Ten spin-½ bosons on Haldane's sphere at 2l = 5 with V₀ repulsion, total spin 2

N = 10 spin-½ bosons share the 6 orbitals of one Landau level on a sphere, a finite shell with l = 5/2. That is the value 2l = (1/2) N of the bosonic integer Hall ν = 2 state. With n_m the number of pairs of angular momentum 2l − m (spin triplets for even m, singlets otherwise), and Haldane's pseudopotentials V_m as coefficients,
H = n₀.
Bound the lowest energy E with total spin S = 2.

Bounds are rounded outwards (lower ones down, upper ones up), and the certificate's constant down. Gaps come from the printed numbers, and the shares of the excess are rounded to sum to 100%.

The 6 numbers n_m ≥ 0 sum to 45, of which S(S + 1)/2 + 3N(N − 2)/8 = 33 are triplets. Spread evenly over the pair states they give 17.29, the mean energy of all 17,325 states with S = S_z = 2. The best S = 2 vector in 2,454 occupation states (0.1 s) gives E ≤ 9.65. Gaps to the upper bound are given as shares of the 7.64 gained below that mean.

Minimizing ⟨H⟩ over mean n_m, under conditions that every state obeys, bounds E from below. The rank-k density multipole has the square G_k = 10 + 2 Σ R_k(m) n_m ≥ 0, where the 6j symbol in R_k(m) = 6(−1)^m{5/2 5/2 5−m; 5/2 5/2 k} makes it a polynomial in x = (5 − m)(6 − m)/17.5 − 1: R₁ = x, R₂ = (105 x² + 6 x − 35)/64. The spin density gives G′_k = 30 + 2 (Σ_triplet − 3 Σ_singlet) R_k n_m ≥ 0.
With G₁ alone, the minimum 3.55 has n₀ = 32/9, n₁ = 12 and n₂ = 265/9, where R₁ ≈ 0.714, 0.143, −0.314 and G₁ = 0.
With G₁ and G₂ alone, the minimum 7.97 has n₀ ≈ 7.97, n₁ = 12, n₂ = 461/27 and n₄ = 167/21, where R₂ ≈ 0.357, −0.500, −0.414, 0.657 and G₁ = G₂ = 0.
Each row gives the bound, and the multipole that its minimum violates most (relative to its constant term), both from unrounded n_m.
conditions | E ≥ | gap | worst multipole | time
G_k, k ≤ 1 | 3.55 | 80% | G₂ = −24 | <1 ms
G_k, k ≤ 2 | 7.97 | 22% | all ≥ 0 | <1 ms
all G_k, G′_k | 7.97 | 22% | all ≥ 0 | <1 ms

A rounded certificate for the full linear program subtracts
0.347 G₁ + 0.185 G₂ + 0.286 (triplets − 33)
from H, leaving the constant 4.1180 and pair energies ≥ 0.0854. So E ≥ 45·0.0854 + 4.1180 ≥ 7.96. The best trial state's excess of 1.69 over that sits, by unrounded values, in G₂ (48%), n₃ (38%), n₅ (8%) and G₁ (5%), with the other 1% in smaller terms. The unrounded certificate, which isn't printed, proves the stronger 7.97.

In all, 7.97 ≤ E ≤ 9.65, with the lower bound from the unrounded certificate.

The mean n_m at each optimum, and the structure factor from all the unrounded n_m (uncertified):
m | x | spread evenly | linear program | best trial
0 | 0.71 | 17.29 | 7.97 | 9.65
1 | 0.14 | 7.20 | 12.00 | 9.46
2 | −0.31 | 11.00 | 17.07 | 16.50
3 | −0.66 | 4.00 | 0 | 1.95
4 | −0.89 | 4.71 | 7.95 | 6.85
5 | −1.00 | 0.80 | 0 | 0.59
G_k/10 for k = 1, …, 5, linear program: 0, 0, 0.89, 1.96, 2.49.
Best trial: 0.02, 0.43, 1.23, 1.95, 2.07.

The same conditions, spin by spin:
S | E ≥ | E ≤
0 | 7.11 | 8.35
1 | 7.40 | 9.07
2 | 7.97 | 9.65
3 | 8.83 | 10.16
4 | 9.97 | 11.28
5 | 11.40 | 13.01
The ground state must have S = 0, 1 or 2. A Zeeman term −B S_z forces S = 5 when B > 3.04, and can't when 0 ≤ B < 0.62.